Exact dimer ground states of a spin-(½, ½, 1, 1) chain with two dimers per cell

Each cell n ∈ ℤ has spins aₙ, bₙ, cₙ and dₙ of lengths ½, ½, 1 and 1 (ħ = 1), in that order. With Tₙ = aₙ + bₙ and Uₙ = cₙ + dₙ,

H = D + λV, D = Σₙ [0.5 Tₙ² + 0.5 Uₙ²], V = Σₙ [aₙ₊₁·Tₙ + 2 aₙ·Uₙ].

Singlets on these dimers have energy 0. Bracket the range −λ₋ ≤ λ ≤ λ₊ in which no state is lower.

Bounds are rounded outwards (lower ones down, upper ones up). Percentages come from the printed bounds.

If C is a spin, or a sum of spins, outside a dimer of total spin T, and has length at most ℓ, then −r T²/2 ≤ C·T ≤ ℓ T²/2, with r = 1 for ℓ = ½ and ℓ + 1 otherwise, the triplet being the worst case. H ≥ 0 as long as each dimer's term in D pays for its terms in λV.

For λ > 0, the terms of V, grouped by dimer, obey aₙ₊₁·Tₙ ≥ −Tₙ²/2 and 2 aₙ·Uₙ ≥ −2 Uₙ²/2, so λ₊ ≥ 1/2. H is also the sum of the translates of

0.5 T₁² + 0.5 U₁² + λ[a₂·T₁ + 2 a₁·U₁],

which on a₁…a₂ first turns negative at |λ| = 0.6288 for total spin ½, 0.8070 for 3/2 and 1.2035 for 5/2 (and no sooner for any other), so λ₊ ≥ 0.628.

Any state with ⟨λV⟩ < 0 wins once |λ| > ⟨D⟩/|⟨V⟩|. Trial states that gained little or nothing are left out. As a product state that repeats every cell, couple b₁ with a₂ to a singlet, so that ⟨b₁·a₂⟩ = −3/4; couple c₁ with d₁ to a singlet, so that ⟨c₁·d₁⟩ = −2. Per cell this has ⟨D⟩ = 3/4 and ⟨V⟩ = −3/4, so λ₊ ≤ 1. The best state of a finite run, with singlets elsewhere, gives λ₊ ≤ 0.7808 on a₁…d₁ (total spin 1), 0.7389 on a₁…b₂ (1) and 0.7334 on a₁…b₃ (1). Matrix-product states of bond dimension χ give λ₊ ≤ 0.8108/1.1073 ≤ 0.7323 (χ = 8) and 0.8133/1.1119 ≤ 0.7315 (χ = 16). Sharing each term among its copies in a cluster, equally or optimally, gives these lower bounds on λ₊:

best cluster tried of each length | equal shares | optimized | short of 0.7315 by | time
a₁…a₂ | 0.628 | 0.628 | 14% | 0.02 s
a₁…b₂ | 0.586 | 0.629 | 14% | 0.03 s
a₁…c₂ | 0.586 | 0.629 | 14% | 0.05 s
a₁…d₂ | 0.636 | 0.697 | 4.7% | 0.2 s
a₁…a₃ | 0.628 | 0.699 | 4.4% | 0.7 s
a₁…b₃ | 0.627 | 0.701 | 4.2% | 2 s

So 0.701 ≤ λ₊ ≤ 0.7315. The lower bound comes from the row a₁…b₃, and the upper from the state with χ = 16, by separate certificates that are not printed.

For λ < 0, the terms of −V, grouped by dimer, obey −aₙ₊₁·Tₙ ≥ −(1/2) Tₙ²/2 and −2 aₙ·Uₙ ≥ −Uₙ²/2, so λ₋ ≥ 1. H is also the sum of the translates of

0.5 T₁² + 0.5 U₁² + λ[a₂·T₁ + 2 a₁·U₁],

which on a₁…a₂ first turns negative at |λ| = 1.3944 for total spin ½, 1.1444 for 3/2, 1.3333 for 5/2 and 1.6000 for 7/2, so λ₋ ≥ 1.144.

As a product state that repeats every cell, point a₁, b₁, c₁, d₁ up. Per cell this has ⟨D⟩ = 4 and ⟨V⟩ = 5/2, so λ₋ ≤ 8/5. Finite runs give λ₋ ≤ 1.2808 on a₁…d₁ (total spin 1), 1.2231 on a₁…b₂ (1) and 1.1969 on a₁…b₃ (2). Matrix-product states give λ₋ ≤ 1.3270/1.1151 ≤ 1.1901 (χ = 4), 1.3171/1.1190 ≤ 1.1771 (χ = 8) and 1.3202/1.1236 ≤ 1.175 (χ = 16). Clusters give these lower bounds on λ₋:

best cluster tried of each length | equal shares | optimized | short of 1.175 by | time
a₁…a₂ | 1.144 | 1.144 | 2.6% | 0.02 s
a₁…b₂ | 1.068 | 1.145 | 2.6% | 0.03 s
a₁…c₂ | 1.068 | 1.145 | 2.6% | 0.04 s
a₁…d₂ | 1.110 | 1.1539 | 1.8% | 0.2 s
a₁…a₃ | 1.144 | 1.159 | 1.4% | 0.7 s
a₁…b₃ | 1.096 | 1.160 | 1.3% | 3 s

So 1.16 ≤ λ₋ ≤ 1.175. The lower bound comes from the row a₁…b₃, and the upper from the state with χ = 16, by separate certificates that are not printed.